The total spin of the ground state of a Heisenberg magnet on a graph of six sites and eight bonds

Site i has spin sᵢ and spin vector Sᵢ (ħ = 1). How large can the total spin of a ground state be, and how much does a larger spin cost?
  (a) H = S₁·S₂ + S₂·S₃ + S₂·S₄ + 3S₂·S₅ + 3S₂·S₆ + 2S₃·S₆ + 2S₄·S₅ + 2S₅·S₆, with all spins 1/2
  (b) H = S₁·S₂ + S₂·S₃ + S₂·S₄ + S₂·S₅ + S₂·S₆ + 2S₃·S₆ + 2S₄·S₅ + S₅·S₆, with all spins 1/2
  (c) H = 2S₁·S₂ + S₂·S₃ + S₂·S₄ + 2S₂·S₅ + 2S₂·S₆ + 2S₃·S₆ + 2S₄·S₅ + 2S₅·S₆, with all spins 1/2

Bounds are rounded outwards (lower ones down, upper ones up). Percentages come from the rounded numbers as printed.

(a) First take a + b + c, where a = (1,2)(3,6)(4,5), b = (1,3)(2,6)(4,5), c = (1,4)(2,5)(3,6) are products of singlets (↑↓ − ↓↑)/√2. Between two of them, Sᵢ·Sⱼ is −3/4 or 3/4 times the overlap if their bonds link i to j in an odd or even number of steps, and otherwise 0. So
  ⟨a|H|a⟩ = (3/4)(−1 − 2 − 2) = −15/4
  ⟨a|b⟩ = 1/2, ⟨a|H|b⟩ = (3/8)(−1 + 1 − 3 − 2 − 2) = −21/8
  ⟨a|c⟩ = 1/2, ⟨a|H|c⟩ = (3/8)(−1 + 1 − 3 − 2 − 2) = −21/8
  ⟨b|H|b⟩ = (3/4)(−3 − 2) = −15/4
  ⟨b|c⟩ = 1/4, ⟨b|H|c⟩ = (3/16)(−1 + 1 + 1 − 3 − 3 − 2 − 2 + 2) = −21/16
  ⟨c|H|c⟩ = (3/4)(−3 − 2) = −15/4
and ⟨H⟩ = [−15/4 + 2·(−21/8) + 2·(−21/8) − 15/4 + 2·(−21/16) − 15/4]/[1 + 2·(1/2) + 2·(1/2) + 1 + 2·(1/4) + 1] = −195/44 ≤ −4.4318.

Over all pairs of a group with total spin S, Σ Sᵢ·Sⱼ = [S(S+1) − Σ sᵢ(sᵢ+1)]/2. Two groups of sites whose spins add up to p and q have, at total spin S, a scalar product of at least [S(S+1) − p(p+1) − q(q+1)]/2. When a block's field μ equals one of its allowed values of S, S(S+1)/2 − μS is least there. A multiplet of spin 1 or more has a member with Σᵢ Sᵢᶻ ≥ 1. On it, write H as the sum of the left sides in
  S₁·S₂ − (S₁ + S₂)ᶻ ≥ (2 − 2·(3/4))/2 − 1 = −3/4
  S₃·S₆ − (S₃ + S₆)ᶻ ≥ −3/4
  S₄·S₅ − (S₄ + S₅)ᶻ ≥ −3/4
  S₂·S₃ + S₂·S₆ + S₃·S₆ ≥ (3/4 − 3·(3/4))/2 = −3/4
  S₂·S₄ + S₂·S₅ + S₄·S₅ ≥ −3/4
  2[S₂·S₅ + S₂·S₆ + S₅·S₆] ≥ 2(3/4 − 3·(3/4))/2 = −3/2
  Σᵢ Sᵢᶻ ≥ 1
The shared terms add up: −1 + 1 = 0 for S₁ᶻ, S₂ᶻ, S₃ᶻ, S₆ᶻ, S₄ᶻ, S₅ᶻ; 1 + 1 = 2 for S₃·S₆, S₄·S₅; 1 + 2 = 3 for S₂·S₆, S₂·S₅. So its energy is at least −17/4 = −4.25.

Every ground state therefore has spin 0, and reaching spin 1 costs at least −17/4 + 195/44 = 2/11 ≥ 0.1818. Numerically (uncertified) the two energies are −4.486 and −3.929, so that is 33% of the true cost.

(b) First take 5a − b, where a = (1,2)(3,6)(4,5), b = (1,2)(3,4)(5,6). So
  ⟨a|H|a⟩ = (3/4)(−1 − 2 − 2) = −15/4
  ⟨a|b⟩ = −1/2, ⟨a|H|b⟩ = (−3/8)(−1 − 2 − 2 − 1) = 9/4
  ⟨b|H|b⟩ = (3/4)(−1 − 1) = −3/2
and ⟨H⟩ = [25·(−15/4) − 10·(9/4) − 3/2]/[25 − 10·(−1/2) + 1] = −471/124 ≤ −3.7983.

If the spins of two groups of sites add up to p ≥ q, the scalar product of their spin vectors is at least −q(p + 1). A multiplet of spin 1 or more has a member with Σᵢ Sᵢᶻ ≥ 1. On it, write H as the sum of the left sides in
  (4/5)[S₁·S₂ − (S₁ + S₂)ᶻ] ≥ (4/5)[(2 − 2·(3/4))/2 − 1] = −3/5
  (4/5)[S₃·S₆ − (S₃ + S₆)ᶻ] ≥ −3/5
  (4/5)[S₄·S₅ − (S₄ + S₅)ᶻ] ≥ −3/5
  (1/5)S₂·(S₁ + S₃ + S₄) ≥ −(1/5)·(1/2)·(5/2) = −1/4
  (2/5)S₅·(S₄ + S₆) ≥ −(2/5)·(1/2)·2 = −2/5
  (2/5)S₆·(S₃ + S₅) ≥ −2/5
  (4/5)[S₂·S₃ + S₂·S₆ + S₃·S₆] ≥ (4/5)(3/4 − 3·(3/4))/2 = −3/5
  (4/5)[S₂·S₄ + S₂·S₅ + S₄·S₅] ≥ −3/5
  (1/5)[S₂·S₅ + S₂·S₆ + S₅·S₆] ≥ (1/5)(3/4 − 3·(3/4))/2 = −3/20
  (4/5)Σᵢ Sᵢᶻ ≥ 4/5
Here 4/5 + 1/5 = 1 for S₁·S₂, S₂·S₆, S₂·S₅; −4/5 + 4/5 = 0 for S₁ᶻ, S₂ᶻ, S₃ᶻ, S₆ᶻ, S₄ᶻ, S₅ᶻ; 4/5 + 2/5 + 4/5 = 2 for S₃·S₆, S₄·S₅; 1/5 + 4/5 = 1 for S₂·S₃, S₂·S₄; 2/5 + 2/5 + 1/5 = 1 for S₅·S₆. So its energy is at least −17/5 = −3.4.

Every ground state therefore has spin 0, and reaching spin 1 costs at least −17/5 + 471/124 = 247/620 ≥ 0.3983. Numerically the two energies are −3.803 and −2.803, so that is 40% of the true cost.

(c) First take −a + 3b, where a = (1,2)(3,4)(5,6), b = (1,2)(3,6)(4,5). So
  ⟨a|H|a⟩ = (3/4)(−2 − 2) = −3
  ⟨a|b⟩ = −1/2, ⟨a|H|b⟩ = (−3/8)(−2 − 2 − 2 − 2) = 3
  ⟨b|H|b⟩ = (3/4)(−2 − 2 − 2) = −9/2
and ⟨H⟩ = [−3 − 6·3 + 9·(−9/2)]/[1 − 6·(−1/2) + 9] = −123/26 ≤ −4.7307.

A multiplet of spin 1 or more has a member with Σᵢ Sᵢᶻ ≥ 1. On it, write H as the sum of the left sides in
  (7/5)[S₁·S₂ − (S₁ + S₂)ᶻ] ≥ (7/5)[(2 − 2·(3/4))/2 − 1] = −21/20
  (7/5)[S₃·S₆ − (S₃ + S₆)ᶻ] ≥ −21/20
  (7/5)[S₄·S₅ − (S₄ + S₅)ᶻ] ≥ −21/20
  (3/5)S₂·(S₁ + S₃ + S₄) ≥ −(3/5)·(1/2)·(5/2) = −3/4
  (1/5)S₅·(S₄ + S₆) ≥ −(1/5)·(1/2)·2 = −1/5
  (1/5)S₆·(S₃ + S₅) ≥ −1/5
  (2/5)[S₂·S₃ + S₂·S₆ + S₃·S₆] ≥ (2/5)(3/4 − 3·(3/4))/2 = −3/10
  (2/5)[S₂·S₄ + S₂·S₅ + S₄·S₅] ≥ −3/10
  (8/5)[S₂·S₅ + S₂·S₆ + S₅·S₆] ≥ (8/5)(3/4 − 3·(3/4))/2 = −6/5
  (7/5)Σᵢ Sᵢᶻ ≥ 7/5
Here 7/5 + 3/5 = 2 for S₁·S₂; −7/5 + 7/5 = 0 for S₁ᶻ, S₂ᶻ, S₃ᶻ, S₆ᶻ, S₄ᶻ, S₅ᶻ; 7/5 + 1/5 + 2/5 = 2 for S₃·S₆, S₄·S₅; 3/5 + 2/5 = 1 for S₂·S₃, S₂·S₄; 1/5 + 1/5 + 8/5 = 2 for S₅·S₆; 2/5 + 8/5 = 2 for S₂·S₆, S₂·S₅. So its energy is at least −47/10 = −4.7.

Every ground state therefore has spin 0, and reaching spin 1 costs at least −47/10 + 123/26 = 2/65 ≥ 0.0307. Numerically the two energies are −4.809 and −3.815, so that is 3.1% of the true cost.